Glauber dynamics of the Ising model with mixed couplings in a field on the square–octagon lattice

Every site of the square–octagon lattice (each site has 2 square bonds and 1 linking bond) has a spin + or −. A configuration's weight has a factor 2/3 per square bond with equal spins, 6 per linking bond with equal spins and 5 per +. At rate 1 each site is redrawn given the rest. Bound the generator's least nonzero decay rate Δ, for all large periodic systems whose sides are multiples of 6 cells.

All bounds and ranges are rounded outwards (lower limits down, upper ones up). The percentage width comes from the printed bounds.

Dobrushin's bound. A one-site difference between two coupled copies heals at rate 1. It spreads to a neighbour no faster than its influence, the total variation by which it changes that neighbour's law. So Δ ≥ 1 − Σ influence. Throughout, outside neighbours are treated as independent, even if shared or adjacent, which only adds cases. A site's law, as one neighbour (the partner) changes, with one row for each value of its odds:
other neighbours | odds +:− without the partner | P(+) if the partner is +, − | influence
square bond:
square +, linking + | 20:1 | 40/43, 30/31 | 50/1333
square +, linking − | 5:9 | 10/37, 5/11 | 75/407
square −, linking + | 45:1 | 30/31, 135/137 | 75/4247
square −, linking − | 5:4 | 5/11, 15/23 | 50/253
linking bond:
square ++ | 20:9 | 40/43, 10/37 | 1050/1591
square +− | 5:1 | 30/31, 5/11 | 175/341
square −− | 45:4 | 135/137, 15/23 | 1050/3151
With the largest influences rounded up, 1 − (2·50/253 + 1·0.66) is about −0.055, so it fails.

Pairs. Minus the generator is a sum H of projectors hₓ = 1 − (conditional average over site x), which commute unless adjacent, so H² ≥ H + Σ{h,h′} over bonds. Also {h,h′} ≥ −c(h + h′), with c the two sites' maximal correlation given the rest. The largest distinct values:
bond | their odds without each other | joint weights | c²
square | 5:4, 5:4 | [[25,30], [30,16]] | 500²/(55·46·55·46) = 2500/64009
linking | 20:9, 20:9 | [[400,30], [30,81]] | 31500²/(430·111·430·111) = 0.4356
So the largest c on each bond equals the largest influence, and this gains nothing on Dobrushin.

The coefficient of h may depend on the other sites, which h leaves alone. An exact check shows {h,h′} + ah + a′h′ ≥ 0 with these a, listed by the site's odds without its partner, for partner +, −:
square bond: 20:1 → 0.04, 0.12; 45:1 → 0.02, 0.06; 5:9 → 0.08, 0.25; 5:4 → 0.12, 0.31
linking bond: 20:9 → 0.7, 0.62; 45:4 → 0.66, 0.17; 5:1 → 0.64, 0.41
Over its bonds, a site's a add up to 2·0.04 + 0.7 = 0.78 amid square ++, linking +; 0.12 + 0.02 + 0.64 = 0.78 amid square +−, linking +; 2·0.08 + 0.62 = 0.78 amid square ++, linking −; 0.25 + 0.12 + 0.41 = 0.78 amid square +−, linking −; 2·0.06 + 0.66 = 0.78 amid square −−, linking +; 2·0.31 + 0.17 = 0.79 amid square −−, linking −. The largest possible sum is 0.79, so Δ ≥ 0.21.

Clusters. A semidefinite program shares the products in H² among the bonds and the connected sets of k sites, so that each set's Σb{h,h′} + Σah is ≥ 0 for every boundary. Then Δ ≥ 1 − Σa, summed over the sets that contain a site.
k | shapes | boundary cases | Δ ≥ (each a constant) | Δ ≥ (each a depends on the neighbours) | unknowns in the latter | seconds
2 | 2 | 16 | fails (≈ −0.055) | 0.231 | 14 | 0.02
3 | 2 | 60 | 0.146 | 0.260 | 55 | 0.1
4 | 5 | 157 | 0.230 | 0.263 | 120 | 1
5 | 6 | 452 | 0.241 | 0.264 | 254 | 21
Without the positive products of non-neighbours, k = 5 gives 0.257.

Upper bound. Δ ≤ ⟨H²⟩/⟨H⟩ for any test function. Take Σεₓuₓ, with u = 1, −1 on +, − and ε changing sign across square bonds only. With dₓ = hₓuₓ, the ratio is 1 + 2Σ_bonds Re(ε*ε′)⟨dd′⟩/Σ_sites |ε|²⟨d²⟩. Each average lies between its extremes over all boundary conditions of a surrounding patch:
patch | ⟨d²⟩ | ⟨dd′⟩ square | ⟨dd′⟩ linking | Δ ≤
6 sites (0.01 s) | 0.172 to 0.357 | 0.0057 to 0.02 | −0.234 to −0.062 | 0.795
10 sites (0.02 s) | 0.255 to 0.35 | 0.0103 to 0.0194 | −0.228 to −0.113 | 0.619
14 sites (0.03 s) | 0.277 to 0.341 | 0.0112 to 0.0191 | −0.217 to −0.186 | 0.389
20 sites (0.6 s) | 0.306 to 0.33 | 0.0145 to 0.0186 | −0.207 to −0.187 | 0.346
Per cell, the last is 1 + (−8·0.0145 − 4·0.187)/(4·0.33). So 0.264 ≤ Δ ≤ 0.346, a width of 24% of the upper bound.